Thermal magnetization of the spin-½ transverse-field Ising ferromagnet on the medial martini lattice at T = 5

The infinite medial martini lattice has sites A to F in each cell (x,y). The bonds are A–B, A–C, A–E(1,−1), A–F(0,−1), B–C, B–D, B–E, C–D, C–F, D–E, D–F, E–F(−1,0) and their translates, where a bare letter means cell 0. Each site has Pauli matrices X, Y, Z, and H is the sum of −XᵢXⱼ over bonds and −2 Zᵢ over sites. Bound ⟨Z₁⟩, where spin 1 is on A, in any equilibrium state at temperature T = 5 that has all of H's symmetries.

Bounds are rounded outwards (lower ones down, upper ones up), unless marked "about". Gaps come from the printed numbers.

In equilibrium no local operator a can lower the free energy, which gives the energy–entropy balance ⟨a†[H,a]⟩/T ≥ ⟨a†a⟩ ln(⟨a†a⟩/⟨aa†⟩). The right side is convex, and so at least its tangent (1 + t)⟨a†a⟩ − c⟨aa†⟩ whenever c ≥ eᵗ.

Number the nearby sites 2 = B, 3 = C, 4 = E(1,−1), 5 = F(0,−1), 6 = D, 7 = E. Then [H, X₁] = −4iY₁ and [H, Z₁] = 2iY₁X₂ + 2iY₁X₃ + 2iY₁X₄ + 2iY₁X₅, and so on. Symmetry, with complex conjugation, reduces the averages needed below to m₁ = ⟨Z₁⟩, m₂ = ⟨X₁X₂⟩ and m₃ = ⟨X₁X₄⟩. Each inequality is scaled to whole numbers.

For a lower bound:
a = X₁ + iY₁ has ⟨a†a⟩ = 2 − 2m₁, ⟨aa†⟩ = 2 + 2m₁ and ⟨a†[H,a]⟩ = −8 + 8m₁ + 4m₂ + 4m₃, and with t = 0, c = 1 gives −2 + 7m₁ + m₂ + m₃ ≥ 0.
As no m exceeds 1 in size, m₁ ≥ 0.

For an upper bound:
a = X₁ − iY₁ has ⟨a†a⟩ = 2 + 2m₁, ⟨aa†⟩ = 2 − 2m₁ and ⟨a†[H,a]⟩ = 8 + 8m₁ + 4m₂ + 4m₃, and with t = 3/2, c = 9/2 gives 14 − 31m₁ + 2m₂ + 2m₃ ≥ 0.
As no m exceeds 1 in size, m₁ ≤ 18/31, about 0.581.

Imposing this for every a on k connected sites, at 12 equally spaced t up to ±1.375, with stationarity and positive density matrices on k + 1 sites, is a semidefinite program. Gaps are relative to the last interval's midpoint, 0.351.
k | shapes of k sites | unknown averages | m₁ ≥ | m₁ ≤ | gap | time
1 | 2 | 11 | 0.171 | 0.527 | 101% | 0.2 s
2 | 3 | 60 | 0.264 | 0.426 | 46% | 0.5 s
3 | 7 | 404 | 0.290 | 0.411 | 34% | 12 s

At k = 3, the range is [−0.961, 0.927] without the balance inequalities, [0.289, 0.764] with only the negative t, [0.229, 0.411] with only the positive t, and [0.287, 0.413] with four t up to ±1.125. Leaving out stationarity gives [0.277, 0.420]. At other temperatures, with the t spaced to suit, it is [0.095, 0.103] at T = 20, [0.177, 0.210] at T = 10, [0.394, 0.675] at T = 5/2 and [0.455, 0.860] at T = 5/4.